The ground-state spin of Mn₈ as an 8-site fragment of the face-centred cubic lattice

Sites 1, 2, 3, 4 are Mn³⁺ (s = 2); sites 5, 6 are Mn⁴⁺ (s = 3/2); sites 7, 8 are Mn²⁺ (s = 5/2). H = Σ J Sᵢ·Sⱼ over 10 bonds (model values, cm⁻¹):
J = 20 on 1–5, 2–6, 3–5, 4–6
J = 6 on 1–2, 1–3, 2–4, 3–4
J = 4 on 5–7, 6–8
Without diagonalizing, which total spin from 0 to 16 has the least energy E(S)? M is the total Sᶻ.

Bounds are rounded outwards (lower ones down, upper ones up). Differences and the percentage come from the printed bounds.

Lieb–Mattis fails on the loop 1–3–5–1, with its 3 antiferromagnetic bonds. A best collinear state turns 2, 4, 5, 8 down and frustrates 1–3, 2–4, for an energy −366 + 2×48 = −270 and |M| = 0.

S(A) sums the spins on the sites A, and a ⊗ b → c gives the sizes of two spins and of their sum. In a coupled state Sᵢ acts as gᵢS(A) (projection theorem), with g = 1 at first. Joining A to B adds the energy K times the product S(A)·S(B), where K = Σ J gᵢgⱼ over the bonds between them:
  Align S(1,3) to 4: g = 1/2, inner bonds 6×4 = 24.
  Align S(2,4) to 4: g = 1/2, inner bonds 6×4 = 24.
  S(2,4) with S₆, 4 ⊗ 3/2 → 5/2: product (8.75 − 20 − 3.75)/2 = −7.5, K = 2×20×(1/2) = 20, energy −150; g scales by (20 − 7.5)/8.75 = 10/7 and −3/7.
  S(1,3) with S₅, 4 ⊗ 3/2 → 5/2: product (8.75 − 20 − 3.75)/2 = −7.5, K = 2×20×(1/2) = 20, energy −150; g scales by (20 − 7.5)/8.75 = 10/7 and −3/7.
  S(2,4,6) with S₈, 5/2 ⊗ 5/2 → 5: product (30 − 8.75 − 8.75)/2 = 6.25, K = 4×(−3/7) = −12/7, energy −75/7; g scales by 1/2 and 1/2.
  S(1,3,5) with S₇, 5/2 ⊗ 5/2 → 5: product (30 − 8.75 − 8.75)/2 = 6.25, K = 4×(−3/7) = −12/7, energy −75/7; g scales by 1/2 and 1/2.
  S(1,3,5,7) with S(2,4,6,8), 5 ⊗ 5 → 0: product (0 − 30 − 30)/2 = −30, K = 2×6×(5/14)×(5/14) = 75/49, energy −2250/49.
So min E ≤ 2×24 − 2×150 − 2×75/7 − 2250/49 = −15648/49, with S = 0. A matrix-product state certifies E(0) ≤ −331.32. Any sector with a lower bound above that is out.

Split H − 27M into solvable pieces, whose minima add up to a lower bound. M′ is a piece's own M:
  6 S₁·S₂ − 12M′ is least at 2 ⊗ 2 → 1: 6×(−5) − 12×1 = −42; likewise S₃·S₄
  4 S₅·S₇ − 12M′ is least at 3/2 ⊗ 5/2 → 2: 4×(−3.25) − 12×2 = −37; likewise S₆·S₈
  14 S₅·S(1,3) is least at 3/2 ⊗ 4 → 5/2: 14×(−7.5) = −105; likewise S₆·S(2,4)
  3 S(1,3,5)² − 15M′ is least at spin 3/2: 3×3.75 − 15×(3/2) = −11.25; likewise S(2,4,6)²
Bonds in several pieces get their full J: 14 + 6 = 20 on 1–5 (and bonds equivalent by symmetry). The pieces' fields total 15 + 12 = 27 on 1…6; 12 on 7, 8. The field missing on single spins costs at most 2×15×(5/2) = 75. Subtract the squares' s(s+1) terms, 94.5. The sum is −2×42 − 2×37 − 2×105 − 2×11.25 − 75 − 94.5 = −560, so at M = S, E(S) ≥ −560 + 27S. That reaches −331.32 at S ≈ 8.47, and excludes S ≥ 9.

A moment bound minimizes ⟨H⟩ requiring only ⟨O†O⟩ ≥ 0 for spin polynomials O of a given degree (at degree 3, scalars and vectors on connected sites), and that S² acts as S(S+1) in the moments used. Optimality adds two facts about a sector's lowest state: ⟨[H, Sᵢ·Sⱼ×Sₖ]⟩ = 0, and ⟨[O, [H, O]]⟩ ≥ 0 for O = Σ c Sᵢ·Sⱼ. Certified bounds on E(S) (costs are for S = 0), with a dash where one wasn't run:
S | multiplets | degree 1 (11 moments, <0.1 s) ≥ | degree 2 (135, <0.1 s) ≥ | + optimality (135, 0.1 s) ≥ | + degree 3 (422, 0.4 s) ≥ | trial ≤
0 | 960 | −425.30 | −332.83 | −332.45 | −331.39 | −331.32
1 | 2732 | −424.50 | −332.39 | −332.04 | −330.89 | −330.77
2 | 4096 | −422.86 | −331.41 | −331.06 | – | –
3 | 4887 | −420.26 | −329.81 | – | – | –
4 | 5065 | −416.52 | −327.44 | – | – | –
5 | 4710 | −411.32 | −323.83 | – | – | –
6 | 3986 | −404.15 | −317.17 | – | – | –
7 | 3088 | −394.17 | −306.14 | – | – | –
8 | 2192 | −380.28 | −289.98 | – | – | –
The spins not listed are already excluded.

Degree 1 removes none; degree 2 removes S = 3 to 8; optimality removes S = 2; degree 3 removes S = 1. E(0) is enclosed to 0.07 cm⁻¹ (0.021% of 331.32). So the ground state has S = 0, as the collinear state suggests. The lowest level of another spin lies between −331.06 + 331.32 = 0.26 and −330.77 + 331.39 = 0.62 cm⁻¹ higher.

Uncertified, symmetrized ⟨Sᵢ·Sⱼ⟩ at S = 0 in the last relaxation (trial state in brackets), for one bond of each symmetry class: −4.88 (−4.88) on 1–2, 3.52 (3.53) on 1–3, −3.60 (−3.60) on 1–5, −3.39 (−3.40) on 5–7.